FH₃¹¹⁺ as a chain of two pairs, lowest π state: a two-sided bound from Temple's inequality, with the next level bounded by Sturmians

An electron moves around these fixed nuclei, with positions (x, y, z) in bohr:
  1: charge 9 at (0, 0, −0.01)
  2: charge 1 at (0, 0, 0.99)
  3: charge 1 at (0, 0, 2.49)
  4: charge 1 at (0, 0, 3.49)
E is the lowest level that is odd in x. In atomic units, without the constant repulsion between the nuclei, H = −∇²/2 + V, where V is the sum over the nuclei of −(charge)/(distance from the nucleus). The lowest such state is χ = x times a positive function, as it has no nodes beyond those that its symmetry forces. Since ∇²χ = 0, ∇²(χf) = χΔf, where Δf = ∇²f + 2∇χ·∇f/χ.
A variational calculation with many Gaussians gives E ≈ −11.743 (computed). It guides the search, but the proof does not rely on it. The task is to bound E from both sides, without a basis set. Proved bounds are rounded outwards at each step, and the window comes from the printed bounds.

Let E₁ be the next level among states that are odd in x and even in y, as the lowest one is. On these states (H − E)(H − E₁) ≥ 0, as no level lies between. For a trial state with mean ⟨H⟩ < E₁ and variance σ² = ⟨H²⟩ − ⟨H⟩², that gives
  ⟨H⟩ − σ²/(E₁ − ⟨H⟩) ≤ E ≤ ⟨H⟩ (Temple's inequality).
E₁ may be replaced by a proved lower bound that is still above ⟨H⟩, but not by a variational estimate, which is too high. So first bound E₁ from below.

Let T = (k² − ∇²)/2. By the Birman–Schwinger principle, H has as many levels below −k²/2 as −kT⁻¹V has eigenvalues above k. For one nucleus of charge Z, that operator's eigenvalues are Z/n, and its eigenfunctions are the Sturmians of shell n, which are hydrogen-like orbitals that all have the exponent k. Keep the shells n ≤ N on each nucleus, and raise its other eigenvalues to Z/(N + 1). In the inner product ⟨f|T|g⟩, that gives
  −kT⁻¹V ≤ C + F,
where the number C is the sum of Z/(N + 1) over the nuclei, and F is the sum of Z(1/n − 1/(N + 1)) times the projection on each shell that is kept. F has finite rank, so its eigenvalues are those of a small matrix of the Sturmians' overlaps. These are polynomials times exponentials, such as (1 + kR) exp(−kR) for two 1s Sturmians a distance R apart. If C plus F's second largest eigenvalue on these states is at most k, then E₁ ≥ −k²/2. Here are the smallest such k, rounded up, as shells are added:
  N | size of the matrix | C | k | F's two largest eigenvalues | −k²/2, rounded down
  2 | 4 | 4.000 | 4.2 | 1.505, 0.195 | −8.9
  3 | 12 | 3.000 | 3.84 | 2.281, 0.839 | −7.4
At k = 3.84, the condition was verified in interval arithmetic, which proves E₁ ≥ −7.4.

Terms that are alike share a coefficient, and are written as sums:
  Σ is over all the nuclei
  Σ_A is over nucleus 1
  Σ_B is over nucleus 2
  Σ_D is over nucleus 4
  Σ_K is over the pair (1, 2), 1.0 apart
  Σ_L is over the pair (3, 4), 1.0 apart
  Σ_M is over the pair (2, 3), 1.5 apart
Inside a sum, a is the electron's distance from the first nucleus and b from the second. So |∇a| = 1 and Δa = 4/a, and c = ∇a·∇b is the cosine of the angle between the directions to the two nuclei. Also r² = x² + y² + z².

Now take ψ = χP, with P a combination of Slater-like functions, so that Hψ = χ(VP − ΔP/2). The variance is the mean square of Hψ/ψ − ⟨H⟩, the deviation of the local energy. The tables of regions show where that is large, but do not steer the search. Each round scans a fixed list of functions, with exponents and constants sized from the variational calculation, skipping any that are nearly combinations of those in use. Of the candidates that do not raise ⟨H⟩ too far, it keeps the one that gives the least σ². The others shown are sampled afterwards, favouring a low σ² or ⟨H⟩ but leaving out near-ties with the one kept. These rounds are only computed, and the last state is then treated rigorously.

Using the computed E, draw an exponent at random near 0.9√(−2E), and round it. Start with equal orbitals on all the nuclei, P = Σ(exp(−4.3a)).
Then ⟨H⟩ ≈ −3.4 and σ² ≈ 85. As ⟨H⟩ is above −7.4, this gives no lower bound yet.

Round 1. The variance comes from these regions:
  region | probability | share of σ² | mean deviation there
  within 0.3 of nucleus 1 | 3% | 3% | −10
  within 0.3 of nucleus 2 | 3% | 15% | 18
  within 0.3 of nucleus 3 | 3% | 20% | 23
  within 0.3 of nucleus 4 | 2% | 22% | 24
  in between | 82% | 37% | −1
  over 1 from every nucleus | 7% | 3% | −5
Some of the candidates have these Laplacians:
  f = Σ_M(exp(−4.3a)/(1 + b)), Δf = Σ_M((−17.2/(a(1 + b)) + 18.49/(1 + b) − 4/(b(1 + b)²) + 8.6c/(1 + b)² + 2/(1 + b)³) exp(−4.3a)).
  f = Σ_D(a exp(−15a)), Δf = Σ_D((4/a − 90 + 225a) exp(−15a)).
  f = Σ_M(ab exp(−2.15a − 2.15b)), Δf = Σ_M((4a/b + 4b/a − 4.3a(3 + c) − 4.3b(3 + c) + 2c + 9.245ab(1 + c)) exp(−2.15a − 2.15b)).
  f = exp(−6√(0.2 + r²)), Δf = (36r²/(0.2 + r²) + 6r²/((0.2 + r²)√(0.2 + r²)) − 30/√(0.2 + r²)) exp(−6√(0.2 + r²)).
  f = Σ_B(a³ exp(−4.3a)), Δf = Σ_B((18a − 43a² + 18.49a³) exp(−4.3a)).
  f = Σ_A(exp(−4.3a)), Δf = Σ_A((18.49 − 17.2/a) exp(−4.3a)).
With the coefficients that minimize σ² for each of the 90 candidates, the results include:
  function | its coefficient | ⟨H⟩ | σ²
  Σ_M(exp(−4.3a)/(1 + b)) | no gain (meaning under about 1%)
  Σ_D(a exp(−15a)) | −14 | −3.802 | 74.5
  Σ_M(ab exp(−2.15a − 2.15b)) | 180 | −4.619 | 3.35
  exp(−6√(0.2 + r²)) | 270 | −11.442 | 15.2
  Σ_B(a³ exp(−4.3a)) | 230 | −6.267 | 6.33
  Σ_A(exp(−4.3a)) | 990 | −11.704 | 0.390
Keep Σ_A(exp(−4.3a)). Rounded, P = Σ(exp(−4.3a)) + 1000 Σ_A(exp(−4.3a)).
Then ⟨H⟩ ≈ −11.704 and σ² ≈ 0.39. Temple's correction is about 0.39/4.3 ≈ 0.091.

Round 2. The variance comes from these regions:
  region | probability | share of σ² | mean deviation there
  within 0.3 of nucleus 1 | 12% | 50% | −1.1
  over 1 from every nucleus | 6% | 12% | 0.8
  elsewhere | 82% | 38% | 0.09
Some of the candidates have these Laplacians:
  f = Σ_A(a exp(−4.3a)), Δf = Σ_A((4/a − 25.8 + 18.49a) exp(−4.3a)).
  f = Σ_L(exp(−0.86a − 3.44b)), Δf = Σ_L((−3.44/a − 13.76/b + 0.7396(17 + 8c)) exp(−0.86a − 3.44b)).
  f = Σ_K(b² exp(−4.3a)), Δf = Σ_K((10 − 17.2b²/a + 18.49b² − 17.2bc) exp(−4.3a)).
  f = Σ_A(exp(−6a)), Δf = Σ_A((36 − 24/a) exp(−6a)).
  f = Σ_L(ab exp(−2.15a − 2.15b)), Δf = Σ_L((4a/b + 4b/a − 4.3a(3 + c) − 4.3b(3 + c) + 2c + 9.245ab(1 + c)) exp(−2.15a − 2.15b)).
With the coefficients that minimize σ² for each of the 89 candidates, the results include:
  function | its coefficient | ⟨H⟩ | σ²
  Σ_A(a exp(−4.3a)) | −170 | −11.7319 | 0.0818
  Σ_L(exp(−0.86a − 3.44b)) | no gain
  Σ_K(b² exp(−4.3a)) | −92 | −11.7323 | 0.192
  Σ_A(exp(−6a)) | 180 | −11.7248 | 0.140
  Σ_L(ab exp(−2.15a − 2.15b)) | no gain
Keep Σ_A(a exp(−4.3a)). Rounded, P = Σ(exp(−4.3a)) + 800 Σ_A(exp(−4.3a)) − 170 Σ_A(a exp(−4.3a)).
Then ⟨H⟩ ≈ −11.732 and σ² ≈ 0.082. Temple's correction is about 0.082/4.3 ≈ 0.019.

Round 3. The variance comes from these regions:
  region | probability | share of σ² | mean deviation there
  within 0.3 of nucleus 1 | 14% | 4% | 0.06
  within 0.3 of nucleus 2 | under 0.5% | 2% | −2.7
  over 1 from every nucleus | 5% | 3% | 0.12
  elsewhere | 81% | 91% | −0.02
Some of the candidates have these Laplacians:
  f = Σ_K(exp(−4.3a)/(1 + b)), Δf = Σ_K((−17.2/(a(1 + b)) + 18.49/(1 + b) − 4/(b(1 + b)²) + 8.6c/(1 + b)² + 2/(1 + b)³) exp(−4.3a)).
  f = Σ_L(exp(−4.3a − 2.15b)), Δf = Σ_L((−17.2/a − 8.6/b + 4.6225(5 + 4c)) exp(−4.3a − 2.15b)).
  f = Σ_D(a³ exp(−4.3a)), Δf = Σ_D((18a − 43a² + 18.49a³) exp(−4.3a)).
  f = Σ_A(a exp(−6a)), Δf = Σ_A((4/a − 36 + 36a) exp(−6a)).
  f = z exp(−6√(0.5 + r²)), Δf = (36r²z/(0.5 + r²) + 6r²z/((0.5 + r²)√(0.5 + r²)) − 42z/√(0.5 + r²)) exp(−6√(0.5 + r²)).
With the coefficients that minimize σ² for each of the 88 candidates, the results include:
  function | its coefficient | ⟨H⟩ | σ²
  Σ_K(exp(−4.3a)/(1 + b)) | 660 | −11.7414 | 0.0156
  Σ_L(exp(−4.3a − 2.15b)) | −7.6 | −11.7321 | 0.0809
  Σ_D(a³ exp(−4.3a)) | no gain
  Σ_A(a exp(−6a)) | no gain
  z exp(−6√(0.5 + r²)) | 2100 | −11.7417 | 0.0210
  Σ_K(b² exp(−4.3a)) | −42 | −11.7408 | 0.0255
Keep Σ_K(exp(−4.3a)/(1 + b)). Rounded, P = Σ(exp(−4.3a)) + 1100 Σ_A(exp(−4.3a)) − 260 Σ_A(a exp(−4.3a)) + 700 Σ_K(exp(−4.3a)/(1 + b)).
Then ⟨H⟩ ≈ −11.7415 and σ² ≈ 0.016. Temple's correction is about 0.016/4.3 ≈ 0.0037.
In one more round, the best candidate needs very large coefficients, so stop here.

For the last state kept, integration with interval arithmetic on boxes, with separate bounds at the nuclei and far away, gives −11.74171 ≤ ⟨H⟩ ≤ −11.74134 and σ² ≤ 0.0160. Temple's correction is at most 0.0160/4.34 ≤ 0.00369, which proves −11.74540 ≤ E ≤ −11.74134, a window of 0.0041.